Ground-state bootstrap of a double well coupled to two harmonic modes

On the whole of ℝ³, with ħ = 1, H = ½(p_x² + p_y² + p_z²) + V and
  V = 0.25(x² − 2)² + 0.5y² + 3x²y² + z² + x²z².
Bound the ground energy E₀ on both sides.

Bounds, including derived ones, are rounded outwards (lower ones down, upper ones up). Widths and growth factors come from the printed numbers, and keep two significant digits.

Expanded, V = 0.25x⁴ + 3x²y² + x²z² − x² + 0.5y² + z² + 1. The ground state is invariant under z → −z, y → −y and x → −x. The partial derivatives of V are
  V_x = x³ + 6xy² + 2xz² − 2x
  V_y = 6x²y + y
  V_z = 2x²z + 2z
Stationarity, ⟨[H, O]⟩ = 0, gives
  O = xp_x: ⟨p_x²⟩ = ⟨x⁴⟩ + 6⟨x²y²⟩ + 2⟨x²z²⟩ − 2⟨x²⟩
  O = yp_y: ⟨p_y²⟩ = 6⟨x²y²⟩ + ⟨y²⟩
  O = zp_z: ⟨p_z²⟩ = 2⟨x²z²⟩ + 2⟨z²⟩
So E₀ = ⟨ε⟩, with ε = 0.75x⁴ + 9x²y² + 3x²z² − 2x² + y² + 2z² + 1.

Every state has ⟨O†O⟩ ≥ 0, and the ground state also has ⟨O†[H, O]⟩ ≥ 0, as O cannot lower its energy. For O = ∂_x + W, with a polynomial W, these are ⟨P⟩ ≥ 0 and ⟨N⟩ ≥ 0, where
  P = xV_x + W² − W_x, N = ½V_xx − 2WV_x + 0.5|∇W|², and likewise in the other variables.

From below:
  O = ∂_x + 0.2x: P₁ = x⁴ + 6x²y² + 2x²z² − 1.96x² − 0.2
  O = ∂_y + y: P₂ = 6x²y² + 2y² − 1
  O = ∂_z + 1.4z: P₃ = 2x²z² + 3.96z² − 1.4
  ε − 0.5P₁ − 0.5P₂ − 0.5P₃ = 0.25x⁴ + 3x²y² + x²z² − 1.02x² + 0.02z² + 2.3
This equals 1.2 + 3x²y² + 0.02z² + x²z² + vᵀGv, where the positive pivots of G's Gaussian elimination show that it is a sum of squares:
  v = (x², 1), G = [0.25, −0.51; −0.51, 1.1], pivots ≈ 0.25, 0.060
Hence E₀ ≥ 1.2.

From above:
  O = ∂_x + 4.5x: N₄ = −9x⁴ − 54x²y² − 18x²z² + 19.5x² + 3y² + z² + 9.125
  O = ∂_y + 4.2y: N₅ = −50.4x²y² + 3x² − 8.4y² + 9.32
  O = ∂_z + 2.8z: N₆ = −11.2x²z² + x² − 11.2z² + 4.92
  −ε − 0.0925N₄ − 0.153N₅ − 0.188N₆ = 0.0825x⁴ + 3.7062x²y² + 0.7706x²z² − 0.45075x² + 0.0077y² + 0.0131z² − 4.1949825
This equals −4.9 + 0.0077y² + 3.7062x²y² + 0.0131z² + 0.7706x²z² + vᵀGv:
  v = (x², 1), G = [0.0825, −0.225375; −0.225375, 0.7050175], pivots ≈ 0.083, 0.089
Hence E₀ ≤ 4.9.

Give weight 1 to x, y and z and weight 2 to each momentum. Both conditions, for all O up to a total weight, and stationarity, for products of two such O, form a semidefinite program in the moments. Its least and greatest ⟨H⟩ bound E₀, and its duals are checked exactly. The width between the bounds is relative to the zero-point energy, E₀ − min V ≈ 2.72.

constraints | free moments | lower | upper | width | seconds
⟨V⟩ with position moments only | 9 | 0 | none | — | 0.07
weight 2, without ⟨O†[H, O]⟩ ≥ 0 | 9 | 1.26 | none | — | 0.09
weight 2 (13 operators) | 9 | 1.26 | 4.79 | 1.3 | 0.2
weight 3 (32 operators) | 22 | 2.706 | 2.91 | 0.075 | 0.3
weight 4 (71 operators) | 43 | 2.72154 | 2.7294 | 0.0029 | 0.8
weight 5 (140 operators) | 81 | 2.7218477 | 2.721883 | 1.3×10⁻⁵ | 4
weight 6 (259 operators) | 137 | 2.72184975 | 2.72184999 | 8.8×10⁻⁸ | 32

Trial states give E₀ ≤ 2.784 (Hartree product) and E₀ ≤ 2.72184980 (24 oscillator states a variable). The bootstrap's upper bound passes the first at weight 4.

With constraints left out at weight 4, each bound's distance from the opposite end of the best interval, [2.72184975, 2.72184980], grows by the factor in brackets:

restriction | lower | upper
momenta appear in no product | 2.695 (×87) | 4.16 (×190)
no product of two momenta | 2.7201 (×5.6) | 2.7310 (×1.2)
no O above weight 2 mixes three variables | 2.72152 (×1.1) | 2.7312 (×1.2)
no O of weight 4 acts on x | 2.7130 (×29) | 2.89 (×22)
no O of weight 4 acts on z | 2.7202 (×5.3) | 2.761 (×5.2)

The same constraints bound other means. The further columns are uncertified.

mean of | certified at weight 4 | a loose optimum at weight 2, without ⟨O†[H, O]⟩ ≥ 0 | Hartree product state
x² | [0.479, 0.491] | 2.059 | 0.43
y² | [0.2883, 0.2924] | 0.50 | 0.26
z² | [0.2977, 0.2990] | 0.35 | 0.30
x²y² | [0.1033, 0.1050] | 0 within 10⁻⁴ | 0.11
y²z² | [0.0881, 0.0899] | not fixed | 0.078
x²z² | [0.1245, 0.1271] | 0 within 10⁻⁴ | 0.13
x⁴ | [0.646, 0.669] | 4.239 | 0.51
p_x² | [0.5609, 0.5695] | 0.12 | 0.59

The loose optimum has ⟨x⁴⟩/⟨x²⟩² = 1.00, as if |x| took a single value, while the true ratio is in [2.67, 2.92]. The covariance of x² and y² is in [−0.0403, −0.0330], so they are anticorrelated. The harmonic approximation min V + ½Σω, with min V ≈ 0 and ω ≈ 2, 2.45, 3.61, gives 4.03, which is provably too high.